H₅⁴⁺ as an irregular planar cluster, lowest π state: a lower bound from the local energy of a combination of Slater functions

An electron moves around these fixed nuclei, with positions (x, y, z) in bohr:
  1: charge 1 at (−0.6, 1.7, 0)
  2: charge 1 at (3.3, −3.5, 0)
  3: charge 1 at (−6.4, 2.1, 0)
  4: charge 1 at (−1.6, −4, 0)
  5: charge 1 at (5.3, 3.7, 0)
E is the lowest level that is odd in z. In atomic units, without the constant repulsion between the nuclei, H = −∇²/2 + V, where V is the sum over the nuclei of −(charge)/(distance from the nucleus). The lowest such state is χ = z times a positive function, as it has no nodes beyond those that its symmetry forces. Since ∇²χ = 0, ∇²(χf) = χΔf, where Δf = ∇²f + 2∇χ·∇f/χ.
A variational calculation with many Gaussians gives E ≈ −0.7516 (computed). The task is to prove a lower bound without a basis set.

Terms that are alike share a coefficient, and are written as sums:
  Σ is over all the nuclei
  Σ_C is over nucleus 3
  Σ_F is over nucleus 5
  Σ_K is over the pair (2, 4), 4.9 apart
  Σ_L is over the pair (1, 3), 5.8 apart
  Σ_M is over the pair (1, 4), 5.8 apart
  Σ_O is over the pair (1, 2), 6.5 apart
  Σ_P is over the pair (2, 5), 7.5 apart
  Σ_T is over the triple (1, 2, 4)
Inside a sum, a, b and d are the electron's distances from the first, second and third nucleus. So |∇a| = 1 and Δa = 4/a, and c = ∇a·∇b is the cosine of the angle between the directions to the two nuclei. Also r² = x² + y² + z².

For a positive function P, which may have cusps but no kink across a surface, the local energy of φ = χP is
  W = Hφ/φ = V − ΔP/(2P).
For any state ψ of this symmetry, integration by parts gives ⟨ψ|H − W|ψ⟩ = ∫|∇ψ − ψ∇φ/φ|²/2 ≥ 0, so E ≥ inf W (Barta's inequality). If P is a linear combination of fixed functions, W ≥ a given bound is one linear constraint on the coefficients for each point, so the best bound comes from linear programs, and needs no integrals. Only a few constraints are active. Adding a multiple of f to P changes W at the rate ((V − W)f − Δf/2)/P. The sum of these rates, weighted by the active constraints' Lagrange multipliers, is the rate at which the best bound starts to change, so it gives the coefficient's sign. The exception is an f that outgrows P far away, as a negative coefficient would then make P negative. Limits are for ε → 0⁺. Where W diverges, the constraint is that its leading coefficient is not negative, and the rates are those of that coefficient. The rates use the printed coefficients. Multipliers and optimized values are only computed. The multipliers add up to 1, apart from those where W diverges, and negligible ones are left out. “Proved” means that P > 0 and W ≥ the bound were verified for all configurations by interval arithmetic on boxes, with 1/r as a coordinate far away, and with each pole bounded through its coefficient. Proved bounds are rounded down, and the gaps and their percentages come from the bounds and E as printed.

Far away, W tends to −k²/2 if P falls off as exp(−kr), so the bound can only approach E if k ≤ √(−2E) ≈ 1.23. Start with equal orbitals on all the nuclei, P = Σ(exp(−a)). At a nucleus, W has a pole with coefficient 2/P minus the charge. For one nucleus of each kind:
  nucleus 1: P ≈ 1.010, coefficient 0.980
  nucleus 2: P ≈ 1.009, coefficient 0.982
  nucleus 3: P ≈ 1.003, coefficient 0.994
  nucleus 4: P ≈ 1.011, coefficient 0.978
  nucleus 5: P ≈ 1.003, coefficient 0.994
No pole is negative, and E ≥ −1.08 is proved, which leaves a gap of 0.33 to the computed E. W is lowest at (0.6, −1.4, 0), 3.3 from nucleus 1, which is constraint (1).

Each new term comes from a scan of simple ones, with exponents and constants sized from the variational calculation. Every candidate in turn is added, with all the coefficients roughly optimized, and is set aside if that fails or makes them very large. One of the rest is picked by how close its bound comes to the computed E, with a penalty for a long formula. The other candidates shown are sampled afterwards, favouring those that gain, but leaving out any that beat it or nearly tie. Pairs of the candidates shown are tried too, though some may be skipped. A pair is kept only if it looks clearly better than those tried that include the term picked and have no tiny coefficient. The search also tries dropping a term that it added earlier. These tries are reported only when they are adopted.

Round 1. About 220 candidates are tried for a term βf, including these:
  f = Σ_M((a + b)² exp(−0.5a − 0.5b)), Δf = Σ_M((8(a + b)/a − 2(a + b)²/a + 8(a + b)/b − 2(a + b)²/b + 4(1 + c) − 4(1 + c)(a + b) + 0.5(1 + c)(a + b)²) exp(−0.5a − 0.5b)). It outgrows P far away, so β ≥ 0.
  f = Σ_C(a exp(−1.5a)), Δf = Σ_C((4/a − 9 + 2.25a) exp(−1.5a)).
  f = exp(−1.5√(30 + r²)), Δf = (2.25r²/(30 + r²) + 1.5r²/((30 + r²)√(30 + r²)) − 7.5/√(30 + r²)) exp(−1.5√(30 + r²)).
  f = Σ_T(exp(−0.34a − 0.34b − 0.34d)).
With all the coefficients optimized again:
  f | rate at (1) | best β | bound
  Σ_M((a + b)² exp(−0.5a − 0.5b)) | 2.4 | 0.22 | −0.98
  Σ_C(a exp(−1.5a)) | −0.00040 | no gain (meaning under about 1% of what is left to gain)
  exp(−1.5√(30 + r²)) | 0.00092 | 810 | −0.95
  Σ_T(exp(−0.34a − 0.34b − 0.34d)) | 0.15 | 12 | −0.96
Keep exp(−1.5√(30 + r²)), so that P = Σ(exp(−a)) + β exp(−1.5√(30 + r²)).
With β = 800, E ≥ −0.951 is proved, which leaves a gap of 0.20.
At the optimum, the active constraint is:
  (1) (0.78, −3.14, 0), 2.5 from nuclei 2 and 4: multiplier 1

Round 2. About 220 candidates are tried for a term γf, including these:
  f = Σ_P((a − b) exp(−a)), Δf = Σ_P((4/a − 4/b − 6 + 4b/a + a − b + 2c) exp(−a)).
  f = Σ_L(exp(−0.5a − 0.5b)), Δf = Σ_L((−2/a − 2/b + 0.5 + 0.5c) exp(−0.5a − 0.5b)).
  f = Σ_M(exp(−b)/(3 + a)), Δf = Σ_M((−4/(b(3 + a)) + 1/(3 + a) − 4/(a(3 + a)²) + 2c/(3 + a)² + 2/(3 + a)³) exp(−b)).
  f = Σ_M(exp(−0.2a − 0.8b)), Δf = Σ_M((−0.8/a − 3.2/b + 0.04(17 + 8c)) exp(−0.2a − 0.8b)).
  f = Σ_T((a + b + d) exp(−0.34a − 0.34b − 0.34d)).
  f = Σ_C(exp(−a)/(10 + a)), Δf = Σ_C((−4/(a(10 + a)) + 1/(10 + a) − 4/(a(10 + a)²) + 2/(10 + a)² + 2/(10 + a)³) exp(−a)).
With all the coefficients optimized again:
  f | rate at (1) | best γ | bound
  Σ_P((a − b) exp(−a)) | −0.020 | no gain
  Σ_L(exp(−0.5a − 0.5b)) | −0.0017 | no gain
  Σ_M(exp(−b)/(3 + a)) | 0.0028 | 4.6 | −0.946
  Σ_M(exp(−0.2a − 0.8b)) | 0.024 | 2.1 | −0.933
  Σ_T((a + b + d) exp(−0.34a − 0.34b − 0.34d)) | 0.29 | 0.23 | −0.922
  Σ_C(exp(−a)/(10 + a)) | −0.000019 | no gain
Keep Σ_T((a + b + d) exp(−0.34a − 0.34b − 0.34d)), so that P = Σ(exp(−a)) + β exp(−1.5√(30 + r²)) + γ Σ_T((a + b + d) exp(−0.34a − 0.34b − 0.34d)).
With γ = 0.2 and β = 2000, E ≥ −0.925 is proved, which leaves a gap of 0.17.
At the optimum, the active constraints are:
  (1) (−3.7, 1.2, 0), 2.8 from nucleus 3: multiplier 0.65
  (2) (−4.4, −0.8, 0), 3.5 from nucleus 3: multiplier 0.35

Round 3. So far k = 1. Try other values in P = Σ(exp(−ka)) + β exp(−1.5√(30 + r²)) + γ Σ_T((a + b + d) exp(−ka/3 − kb/3 − kd/3)), with k/3 rounded up to two digits, optimizing the coefficients for each:
  k = 0.88: −0.904
  k = 0.98: −0.918
  k = 1: −0.922
  k = 1.1: −0.946
  k = 1.2: −0.975
Keep k = 0.88, so that P = Σ(exp(−0.88a)) + β exp(−1.5√(30 + r²)) + γ Σ_T((a + b + d) exp(−0.3a − 0.3b − 0.3d)).
With γ = 0.3 and β = 1000, E ≥ −0.905 is proved, which leaves a gap of 0.15.
At the optimum, the active constraints are:
  (1) (−3.65, 0.86, 0), 3.0 from nucleus 3: multiplier 0.85
  (2) (0.8, −3.2, 0), 2.5 from nuclei 2 and 4: multiplier 0.15

Round 4. About 220 candidates are tried for a term δf, including these:
  f = z² exp(−0.88√(10 + r²))/(10 + r²), Δf = (6/(10 + r²) − 7.92z²/((10 + r²)√(10 + r²)) − 18z²/(10 + r²)² + 0.7744r²z²/(10 + r²)² + 4.4r²z²/((10 + r²)²√(10 + r²)) + 8r²z²/(10 + r²)³) exp(−0.88√(10 + r²)).
  f = Σ_O(exp(−0.88b)/(3 + a)), Δf = Σ_O((−3.52/(b(3 + a)) + 0.7744/(3 + a) − 4/(a(3 + a)²) + 1.76c/(3 + a)² + 2/(3 + a)³) exp(−0.88b)).
  f = Σ_K(exp(−0.176a − 0.704b)), Δf = Σ_K((−0.704/a − 2.816/b + 0.030976(17 + 8c)) exp(−0.176a − 0.704b)).
  f = Σ_C(exp(−0.88a)/(3 + a)), Δf = Σ_C((−3.52/(a(3 + a)) + 0.7744/(3 + a) − 4/(a(3 + a)²) + 1.76/(3 + a)² + 2/(3 + a)³) exp(−0.88a)).
  f = Σ_M((a − b) exp(−0.88a)), Δf = Σ_M((4/a − 3.52(a − b)/a − 4/b + 1.76(c − 1) + 0.7744(a − b)) exp(−0.88a)).
  f = x² exp(−1.5√(30 + r²)), Δf = (2 + 2.25r²x²/(30 + r²) + 1.5r²x²/((30 + r²)√(30 + r²)) − 13.5x²/√(30 + r²)) exp(−1.5√(30 + r²)).
  f = Σ_F(a exp(−1.5a)), Δf = Σ_F((4/a − 9 + 2.25a) exp(−1.5a)).
With all the coefficients optimized again:
  f | rates at (1), (2) | weighted sum | best δ | bound
  z² exp(−0.88√(10 + r²))/(10 + r²) | −0.0074, −0.0058 | −0.0072 | −4.9 | −0.871
  Σ_O(exp(−0.88b)/(3 + a)) | −0.00019, 0.0021 | 0.00015 | no gain
  Σ_K(exp(−0.176a − 0.704b)) | −0.0056, 0.055 | 0.0035 | no gain
  Σ_C(exp(−0.88a)/(3 + a)) | −0.0015, −0.000041 | −0.0013 | −1.6 | −0.902
  Σ_M((a − b) exp(−0.88a)) | 0.14, 0.010 | 0.12 | 0.092 | −0.894
  x² exp(−1.5√(30 + r²)) | 0.0011, −0.00011 | 0.00092 | 72 | −0.874
  Σ_F(a exp(−1.5a)) | −0.000027, −0.000074 | −0.000034 | no gain
Keep z² exp(−0.88√(10 + r²))/(10 + r²), so that P = Σ(exp(−0.88a)) + β exp(−1.5√(30 + r²)) + γ Σ_T((a + b + d) exp(−0.3a − 0.3b − 0.3d)) + δz² exp(−0.88√(10 + r²))/(10 + r²).
With δ = −4, γ = 0.3 and β = 600, E ≥ −0.875 is proved, which leaves a gap of 0.12.
At the optimum, the active constraints are:
  (1) (−3.7, 1.1, 0), 2.9 from nucleus 3: multiplier 0.88
  (2) (0.1, 0.5, 4.3), 4.5 from nucleus 1: multiplier 0.12

Round 5. About 220 candidates are tried for a term ηf, including these:
  f = Σ_K(exp(−0.88b)/(3 + a)), Δf = Σ_K((−3.52/(b(3 + a)) + 0.7744/(3 + a) − 4/(a(3 + a)²) + 1.76c/(3 + a)² + 2/(3 + a)³) exp(−0.88b)).
  f = Σ_L((a + b) exp(−0.44a − 0.44b)), Δf = Σ_L((4/a − 1.76(a + b)/a + 4/b − 1.76(a + b)/b − 1.76(1 + c) + 0.3872(1 + c)(a + b)) exp(−0.44a − 0.44b)). It outgrows P far away, so η ≥ 0.
  f = Σ_M(exp(−0.44a − 0.88b)), Δf = Σ_M((−1.76/a − 3.52/b + 0.1936(5 + 4c)) exp(−0.44a − 0.88b)).
  f = Σ_K(exp(−0.88b)/(10 + a)), Δf = Σ_K((−3.52/(b(10 + a)) + 0.7744/(10 + a) − 4/(a(10 + a)²) + 1.76c/(10 + a)² + 2/(10 + a)³) exp(−0.88b)).
One more from the sample is left out, because its weighted sum of rates is unreliable.
With all the coefficients optimized again:
  f | rates at (1), (2) | weighted sum | best η | bound
  Σ_K(exp(−0.88b)/(3 + a)) | −0.0011, −0.00053 | −0.0010 | no gain
  Σ_L((a + b) exp(−0.44a − 0.44b)) | 0.32, 0.14 | 0.30 | 0.14 | −0.848
  Σ_M(exp(−0.44a − 0.88b)) | −0.0015, −0.0012 | −0.0015 | −1.6 | −0.869
  Σ_K(exp(−0.88b)/(10 + a)) | −0.00061, −0.00022 | −0.00056 | no gain
Keep Σ_L((a + b) exp(−0.44a − 0.44b)), so that P = Σ(exp(−0.88a)) + β exp(−1.5√(30 + r²)) + γ Σ_T((a + b + d) exp(−0.3a − 0.3b − 0.3d)) + δz² exp(−0.88√(10 + r²))/(10 + r²) + η Σ_L((a + b) exp(−0.44a − 0.44b)).
With η = 0.2, δ = −9, γ = 1 and β = 1200, E ≥ −0.851 is proved, which leaves a gap of 0.099.
The search went further, but those steps are left out, as each gained little or was not proved.

In all, P = Σ(exp(−0.88a)) + 1200 exp(−1.5√(30 + r²)) + Σ_T((a + b + d) exp(−0.3a − 0.3b − 0.3d)) − 9z² exp(−0.88√(10 + r²))/(10 + r²) + 0.2 Σ_L((a + b) exp(−0.44a − 0.44b))
gives E ≥ −0.851. The gap is 13% of the binding energy, −E.